An exciton in an anisotropic sheet

The reduced masses along x and y are 1 and 5. In effective atomic units H = ½p_x² + 0.1p_y² − 1/r. Enclose E, the lowest level with odd parity under x → −x and odd parity under y → −y, in the 2D continuum.

Bounds are rounded outwards (lower ones down, upper ones up). Gaps and percentages come from the printed numbers.

Lowering every inverse mass to 0.2 leaves a Coulomb level with n = 5/2, so E ≥ −1/(2·0.2·2.5²) ≥ −0.4000. The kinetic energy contains 0.1(p_x² + p_y²) and 0.4p_x². Each can take part of the charge, as a Coulomb problem in 2 and 1 dimensions with n ≥ 5/2 and 1. Shares in the ratio 1.25 : 0.8 give E ≥ −1/4.1 ≥ −0.2440. From above, the trial function r² e^(−λr) with n, abs(m) = 5/2, 2 has ⟨H⟩ = 0.3λ² − 0.4λ, and λ = 0.67 gives E ≤ −0.1333.

To prove E ≥ ε, show that H − ε has no negative eigenvalue. For a share t of the kinetic energy, write H − ε = [t(p² + λ²)/2 − 1/r] + W. The bracket is diagonal in the Sturmians, which are Coulomb functions with the common exponent λ and ⟨1/r⟩ = 1. Its entries are tλn − 1, with n = radial nodes + |m| + ½, so only the first few are negative. W is a sum of squares ‖Xψ‖². Projecting each Xψ on a few Sturmians can only lower it, and leaves a finite matrix (Bazley–Fox).

Take t = 0.2, λ = 1.3 and ε = −0.1691, so that W = 0.4p_x² + 0.0001. Drop the last term, which is positive. Let c₁ to c₉ be ψ's coefficients on (n, abs(m)) = (5/2, 2), (7/2, 2), (9/2, 2), (9/2, 4), (11/2, 2), (11/2, 4), (13/2, 2), (13/2, 4), (13/2, 6). The bracket is nonnegative on all others, and on these it gives
  −0.35c₁² − 0.09c₂² + 0.17c₃² + 0.17c₄² + 0.43c₅² + 0.43c₆² + 0.69c₇² + 0.69c₈² + 0.69c₉².
Projected on n ≤ 11/2, the term in p_x² adds
  0.6461(c₁ + 0.4311c₂ − 0.04174c₃ − 0.6627c₄ − 0.07794c₅ − 0.2700c₆ − 0.04008c₇ − 0.1098c₈)²
  + 0.7520(c₂ + (20√3/69)c₃ + (5√21/483)c₄ − (11√7/161)c₅ − 0.6262c₆ − (4√14/161)c₇ − 0.2546c₈)²
  + 0.7913(c₃ + (√7/28)c₄ + (3√21/35)c₅ + (3√7/140)c₆ − (√42/35)c₇ − (3√35/35)c₈)²
  + 0.8243(c₄ + (11/93)c₆ − (4√5/93)c₈ − (4√330/93)c₉)²
  + 0.6240(c₅ + (√3/12)c₆ + (√2/2)c₇ + (√15/12)c₈)²
  + 0.3460(c₆ + (√5/5)c₈ + 0.2202c₉)²
  + 0.2600(c₇)²
  + 0.2600(c₈)²
  + 0.2600(c₉)².
The sum has the diagonal 0.296, 0.782, 1.15, 1.29, 1.20, 1.15, 1.30, 1.35, 1.47. Eliminating c₉ down to c₁ gives the pivots 1.47, 1.35, 1.25, 1.08, 1.05, 0.965, 0.853, 0.424, 0.032. With no negative pivots, E ≥ −0.1691.

Now every square is projected on n ≤ N + 1 and abs(m) ≤ max abs(m) + 1. The upper bound is Rayleigh–Ritz's on n ≤ N, with its own λ, and both are checked in interval arithmetic.
N | max abs(m) | functions | λ | t | lower | upper | gap/binding | seconds, given λ
5/2 | 2 | 1 | 1.3 | 0.2 | −0.180 | −0.133 | 0.30 | 0.02
7/2 | 3 | 2 | 1.1 | 0.19 | −0.174 | −0.133 | 0.26 | 0.02
9/2 | 4 | 4 | 1.3 | 0.19 | −0.1619 | −0.1536 | 0.052 | 0.02
13/2 | 6 | 9 | 1.3 | 0.188 | −0.15898 | −0.1575 | 0.0093 | 0.02
17/2 | 8 | 16 | 1.3 | 0.18 | −0.158632 | −0.15840 | 0.0015 | 0.02
23/2 | 11 | 30 | 1.5 | 0.14 | −0.158561 | −0.158523 | 2.4e-4 | 0.02
31/2 | 12 | 54 | 1.5 | 0.14 | −0.1585471 | −0.1585436 | 2.2e-5 | 0.02
43/2 | 14 | 98 | 2 | 0.079 | −0.15854572 | −0.15854538 | 2.1e-6 | 0.03
59/2 | 17 | 168 | 2 | 0.079 | −0.158545597 | −0.158545559 | 2.4e-7 | 0.06
The binding energy obeys 0.158545559 ≤ −E ≤ 0.158545597, and relative gaps use its lower end. The earlier lower bounds fall short of the best upper one by 152% (heaviest mass), 54% (split charge) and 6.7% (the worked projection).

At N = 31/2 and ε = −0.1585471, W = 0.43p_x² + 0.03p_y² + 0.0010471. Without the term in p_x², the bound is −0.48; without p_y², the bound is −0.179.

Keeping only the lowest angular momenta, at N = 31/2 and the same λ, with t searched afresh:
max abs(m) | its weight in ψ at N = 59/2 (uncertified) | lower | upper
2 | 0.8413 | −0.177 | −0.133
4 | 0.1398 | −0.1618 | −0.1539
6 | 0.0168 | −0.15894 | −0.15785
8 | 0.0019 | −0.158594 | −0.158452
10 | 2.0e-4 | −0.1585521 | −0.158533

The best Ritz function's moments (uncertified), with the first trial's in brackets, are ⟨1/r⟩ ≈ 0.317 (0.268), ⟨x²⟩ ≈ 13.1 (11.7), ⟨y²⟩ ≈ 4.54 (11.7), ⟨p_x²⟩ ≈ 0.205 (0.224) and ⟨p_y²⟩ ≈ 0.559 (0.224).

Other levels, bounded the same way:
sector | level | lower | upper | level − E ≥ | ≤
even in x, even in y | 1 | −4.2011 | −4.1981 | −4.0426 | −4.0395
even in x, odd in y | 1 | −0.68359 | −0.68358 | −0.52505 | −0.52503
odd in x, even in y | 1 | −0.30861 | −0.30859 | −0.15007 | −0.15004

Varying the mass along y:
mass along y | binding at least | at most
1.5 | 0.09722 | 0.09723
3.5 | 0.13904 | 0.13905
5 | 0.15854 | 0.15855
7 | 0.17765 | 0.17766